Delsarte–Yudin and Cohn–Woo three-point bounds for 22 particles on the sphere S² with the logarithmic repulsion −ln r

N = 22 classical particles lie on the unit sphere in ℝ³, and r is the chord between two. The energy E sums −ln r over all 231 pairs, and E₀ is its minimum.

Bounds are rounded outwards (lower ones down, upper ones up). The percentages that pairs and triples leave or close come from the printed bounds.

With t = x·y = 1 − r²/2, a pair has f(t) = −½ ln(2 − 2t). The zonal polynomials of S² are P₁ = t, P₂ = (3t² − 1)/2, P₃ = (5t³ − 3t)/2, P₄ = (35t⁴ − 30t² + 3)/8, P₅ = (63t⁵ − 70t³ + 15t)/8, P₆ = (231t⁶ − 315t⁴ + 105t² − 5)/16, P₇ = (429t⁷ − 693t⁵ + 315t³ − 35t)/16, … By the addition theorem, each structure factor S_k = 1 + (1/11) Σ_pairs P_k(t) is a sum of squares. For h = Σ c_k P_k,
E = 242 c₀ − 11 h(1) + Σ_pairs (f − h) + 11 Σ_(k≥1) c_k S_k,
so E₀ ≥ 242 c₀ − 11 h(1) if h ≤ f and c₁, c₂, … ≥ 0.

Where should h touch f? The uniform moments are ⟨t^j⟩ = 0, 1/3, 0, 1/5, 0, 1/7, 0, 1/9, … If S₁ to S_m vanished, a particle's 21 partners would have Σ t^j = 22⟨t^j⟩ − 1 = −1, 19/3, −1, 17/5, −1, 15/7, −1, 13/9, … up to j = m. Rule m, the Gauss or Radau quadrature for these sums, puts w partners at each root t of a polynomial. As f's derivatives are nonnegative, its Hermite interpolant there is an h ≤ f. Each has c_k ≥ 0, and proves E₀ ≥ 11 Σ w f. The last column is the rule's own 1 + Σ w P_(m+1)(t), which no real configuration can make negative. All entries are calculated from the unrounded t and w.
m | polynomial | t (w) | f(t) | lower bound | S_(m+1)
1 | 21t + 1 | −1/21 (21) | −0.3698 | −85.5 | −9.4
2 | (t + 1)(15t − 4) | −1 (5.21), 4/15 (15.79) | −0.6931, −0.1915 | −72.99 | −9.8
3 | 27t² + 3t − 8 | −0.603 (10.35), 0.492 (10.65) | −0.5824, −0.008327 | −67.27 | −6.2
4 | (t + 1)(20t² − 5t − 4) | −1 (2.27), −0.339 (10.52), 0.589 (8.21) | −0.6931, −0.4927, 0.09844 | −65.42 | −5.8
5 | 65t³ + 15t² − 33t − 3 | −0.796 (5.54), −0.089 (9.02), 0.654 (6.44) | −0.6393, −0.3891, 0.1838 | −64.551 | −3.4
6 | (t + 1)(175t³ − 15t² − 75t + 3) | −1 (1.18), −0.634 (6.29), 0.040 (7.86), 0.679 (5.67) | −0.6931, −0.5919, −0.3263, 0.2222 | −64.307 | −1.5
7 | 105t⁴ + 70t³ − 60t² − 30t + 3 | −0.912 (2.52), −0.527 (5.82), 0.087 (7.2), 0.686 (5.46) | −0.6707, −0.5582, −0.3012, 0.2321 | −64.2640 | 3.2
At m = 8, the rule has a root outside (−1, 1). Rule 7 has S₉ = 6.1, S₁₀ = −2.2, S₁₁ = −0.70, S₁₂ = 1.2, S₁₃ = 0.021. Imposing S_k ≥ 0 up to k = 24 gives −64.2508.

For an explicit h of degree 6, round the nodes to −1, −0.6, −0.6, 0, 0, 0.7, 0.7 (doubled where h is tangent). Calculated unrounded and shown to 5 decimals, f's divided differences are
order 0: −0.69315, −0.58158, −0.58158, −0.34657, −0.34657, 0.25541, 0.25541
order 1: 0.27893, 0.3125, 0.39167, 0.5, 0.85998, 1.66667
order 2: 0.08393, 0.13195, 0.18055, 0.51426, 1.15241
order 3: 0.04802, 0.081, 0.2567, 0.91164
order 4: 0.03298, 0.13515, 0.5038
order 5: 0.0601, 0.28358
order 6: 0.13146
h = −0.69315 + 0.27893(t + 1) + 0.08393(t + 1)(t + 0.6) + 0.04802(t + 1)(t + 0.6)² + 0.03298(t + 1)(t + 0.6)²t + 0.0601(t + 1)(t + 0.6)²t² + 0.13146(t + 1)(t + 0.6)²t²(t − 0.7)
= −0.34657 + 0.5t + 0.22953t² + 0.11811t³ + 0.16783t⁴ + 0.25729t⁵ + 0.13146t⁶
= −0.21772 + 0.68113 P₁ + 0.31152 P₂ + 0.16159 P₃ + 0.07934 P₄ + 0.03267 P₅ + 0.00911 P₆.
Here f − h = (t + 1)(t + 0.6)²t²(t − 0.7)² f⁽⁷⁾(ξ)/5040 ≥ 0, h(1) = 1.05764 and E₀ ≥ −64.33.

Could real particles follow rule 7? Call its shells A, B, C, D. The polynomials ℓ_a = Σ ℓ_ak P_k that are 1 on shell a and 0 on the others are 0.0821 − 0.4107 P₁ + 0.2662 P₂ − 0.6509 P₃, 0.3516 − 0.1571 P₁ + 0.3249 P₂ + 1.3958 P₃, 0.2137 − 0.2557 P₁ − 1.3679 P₂ − 1.0895 P₃, 0.3525 + 0.8236 P₁ + 0.7768 P₂ + 0.3446 P₃. Sums of their products would be uniform averages, so a pair in shell c, at t, would carry 22 Σ ℓ_ak ℓ_bk P_k(t)/n_k − ℓ_a(1)δ_bc − ℓ_b(1)δ_ac triangles with the other sides a and b, where n_k = 1, 3, 5, 7 counts harmonics. The table uses the unrounded t and ℓ, and takes each triangle on one of its sides.
ab on c | Gram determinant | count
AA on A | −3.013 | −0.024
AB on A | −1.818 | 0.083
AC on A | −0.527 | −0.194
AD on A | 0.007 | 1.655
BB on A | −0.894 | −0.335
BC on A | −0.034 | 2.449
BD on A | 0.079 | 3.624
CC on A | 0.139 | 4.752
CD on A | −0.418 | 0.194
DD on A | −1.63 | −0.015
BB on B | −0.126 | 1.356
BC on B | 0.485 | 2.131
BD on B | 0.355 | 1.479
CC on B | 0.699 | 1.649
CD on B | 0.182 | 2.36
DD on B | −0.714 | 0.049
CC on C | 0.979 | 1.542
CD on C | 0.525 | 1.663
DD on C | 0.134 | 1.819
DD on D | 0.234 | 2.011
The count is negative for AA on A, AC on A, BB on A and DD on A. The count is positive, although a negative determinant forbids the triangle, for AB on A, BC on A, CD on A, BB on B and DD on B.

For three distinct particles x, y, z let u = x·y, v = x·z, p = y·z − uv and q = (1 − u²)(1 − v²). The zonal polynomials of the azimuths about x become Q₀ = 1, Q₁ = p, Q₂ = 2p² − q, Q₃ = 4p³ − 3pq, Q₄ = 8p⁴ − 8p²q + q², Q₅ = 16p⁵ − 20p³q + 5pq², … Averaged over triples, M_k[i, j] = 20⟨u^i v^j Q_k⟩ + ⟨u^(i+j) (1 − u²)^k⟩ is positive semidefinite, by the same addition theorem, and the Gram determinant requires q ≥ p². A semidefinite program adds this up to total degree D, and interval arithmetic verifies its bound.
D | moments | nearest shells t (w) with w > 0.06, uncertified | lower bound | seconds
14 | 146 | …, −0.51 (3.9), −0.04 (4.1), 0.18 (3.8), 0.68 (3), 0.7 (2.3) | −64.2490 | 3.0
16 | 203 | …, −0.04 (3.6), 0.16 (3.8), 0.42 (0.2), 0.67 (3.5), 0.72 (1.9) | −64.2358 | 9.3

The best of 1000 numerical descents has, numerically, the point group Td, 3 kinds of site (12 + 6 + 4) and the Delaunay coordinations 5 (×12), 6 (×10), with t from −1 to 0.729. Its verified energy gives −64.2358 ≤ E₀ ≤ −64.2060. Random positions average −44.62, so the correlation energy (the amount that the upper bound saves) is 19.59. Pairs alone leave 0.23% of the correlation energy. Triples close 4.0% of that at D = 14 and 33.5% at D = 16, leaving 0.15%.

At D = 16 the gain over pairs (uncertified) falls to 91% without q ≥ p², 92% without M₀, 14% without M₁, 35% without M₂, 43% without M₃, 86% without M₄ and 83% without M₅. These tests don't cover the other constraints. S₁ to S₁₀ are 0, 0.00013, 0, 0.00021, 0.00016, 0.0085, 0.080, 4.1, 3.1, 0 in the relaxed optimum (where 0 means under 10⁻⁴) and 0, 0, 0.0011, 0.0013, 0, 0.0088, 0.42, 3.8, 2.7, 0.074 in the trial. On the trial, the certificate's slack comes from penalized triangles (80%) and smaller terms (20%). No pair's slack can exceed the gap, so interval bounds on it show that a ground state has every r ≥ 0.37.